A biaxial molecular magnet of spin 6 in a field along its hard axis: bounds from sums of squares

A giant spin has the anisotropy D S_z² + E′(S_x² − S_y²), with D = −1 and E′ = 0.1, so that z is its easy axis and x its hard one. The Zeeman field is (12, 0, 0). On the 13 states of S = 6, with [S_x, S_y] = iS_z,
H = 0.1 S_x² − 0.1 S_y² − S_z² − 12 S_x.
Bound the lowest eigenvalue E.

Bounds are rounded outwards (lower ones down, upper ones up). Gaps and percentages come from the printed numbers, unless stated otherwise.

A coherent state along the unit vector n has ⟨S_x²⟩ = 33 n_x² + 3, so ⟨H⟩ = 3.3 n_x² − 3.3 n_y² − 33 n_z² − 72 n_x − 3. At n = (√0.9831, 0, 0.13), E ≤ −71.70. At the unrounded minimum the curvatures of ⟨H⟩/S are 0.1992 and 9.900, so harmonic fluctuations would lower its −71.702 by (√9.900 − √0.1992)²/4, to −73.525 (uncertified). With m the projection on the unrounded best n, the states m = 5 and 4 lie 5.05 and 11.3 above m = 6, and |⟨6|H|4⟩| ≈ 3.58. Mixing m ≥ 4 gives E ≤ −72.744, m ≥ 2 gives E ≤ −72.959 and m ≥ −2 gives E ≤ −73.002.

Berezin–Lieb. H is an integral over coherent-state projectors, which resolve the identity, of a function found by S_x → 7 n_x and S_x² → 7·7.5 n_x² − 3.5. So E is at least that function's minimum on the sphere. The function is 5.25 n_x² − 5.25 n_y² − 52.5 n_z² − 84 n_x + 3.5. Adding 52.5 (n² − 1) and completing squares, E ≥ 3.5 − 52.5 − 42²/57.75 ≥ −79.55.

Real squares. Adding 1 times the Casimir S_x² + S_y² + S_z² = 42 gives H + 42 = 1.1 S_x² + 0.9 S_y² − 12 S_x. Completing each square, E ≥ −42 − 6²/1.1 ≥ −74.73. Equality would need the sharp values S_x ≈ 5.45 and S_y = 0, against ΔS_y ΔS_z ≥ |⟨S_x⟩|/2 ≈ 2.725.

Complex squares are positive too, and bring in the commutators:
A = 1.132 S_x − 5.915, A†A = 1.281424 S_x² − 13.39156 S_x + 34.987225,
B = 0.032 S_z − 0.17 iS_y, B†B = 0.0289 S_y² + 0.001024 S_z² − 0.00544 S_x.
With 1.032 times the Casimir,
H + 43.344 = 1.132 S_x² + 0.932 S_y² + 0.032 S_z² − 12 S_x = A†A/1.132 + B†B/0.032 + r S_y² − 5.915²/1.132,
where r = 0.932 − 0.17²/0.032 ≈ 0.029 > 0. So E ≥ −43.344 − 5.915²/1.132 ≥ −74.26.

Diagonalization gives E ≤ −73.00269, which is about 1.30 below the best coherent state's −71.702. Gaps are shares of that 1.30. The ground state's unrounded moments give ⟨A†A/1.132⟩ ≈ 0.90, ⟨B†B/0.032⟩ ≈ 0.32 and ⟨r S_y²⟩ ≈ 0.034. The harmonic estimate is too low by 40%. The best sums of squares of polynomials of degree d in the spin give these bounds, beside the (uncertified) moments of their dual solutions. Each row has its own certificate, which isn't printed, so d = 1 can beat the rounded squares above.
d | operators | E ≥ | gap | ⟨S_x²⟩ | ⟨S_y²⟩ | ⟨S_z²⟩ | ⟨S_x⟩ | time
1 | 4 | −74.23733 | 95% | 27.32 | 0.48 | 14.20 | 5.23 | 20 ms
2 | 9 | −73.00360 | 0.070% | 33.47 | 1.17 | 7.36 | 5.74 | 60 ms
3 | 16 | −73.00270 | 0.00077% | 33.48 | 1.17 | 7.35 | 5.74 | 0.2 s
exact | – | −73.00270 | – | 33.48 | 1.17 | 7.35 | 5.74 | –

For other spins, with the linear terms multiplied by S/6, the energy, that scale and each method's gap are below. The row S = 6 uses the figures above, and the others unrounded ones.
S | E ≤ | scale | Berezin–Lieb | real squares | d = 1 | d = 2
3 | −19.19 | 0.443 | 922% | 223% | 153% | ≤0.01%
6 | −73.00 | 1.30 | 504% | 133% | 95% | 0.070%
12 | −283.74 | 3.14 | 360% | 101% | 79% | 0.26%
24 | −1117.03 | 6.26 | 341% | 105% | 92% | 1.1%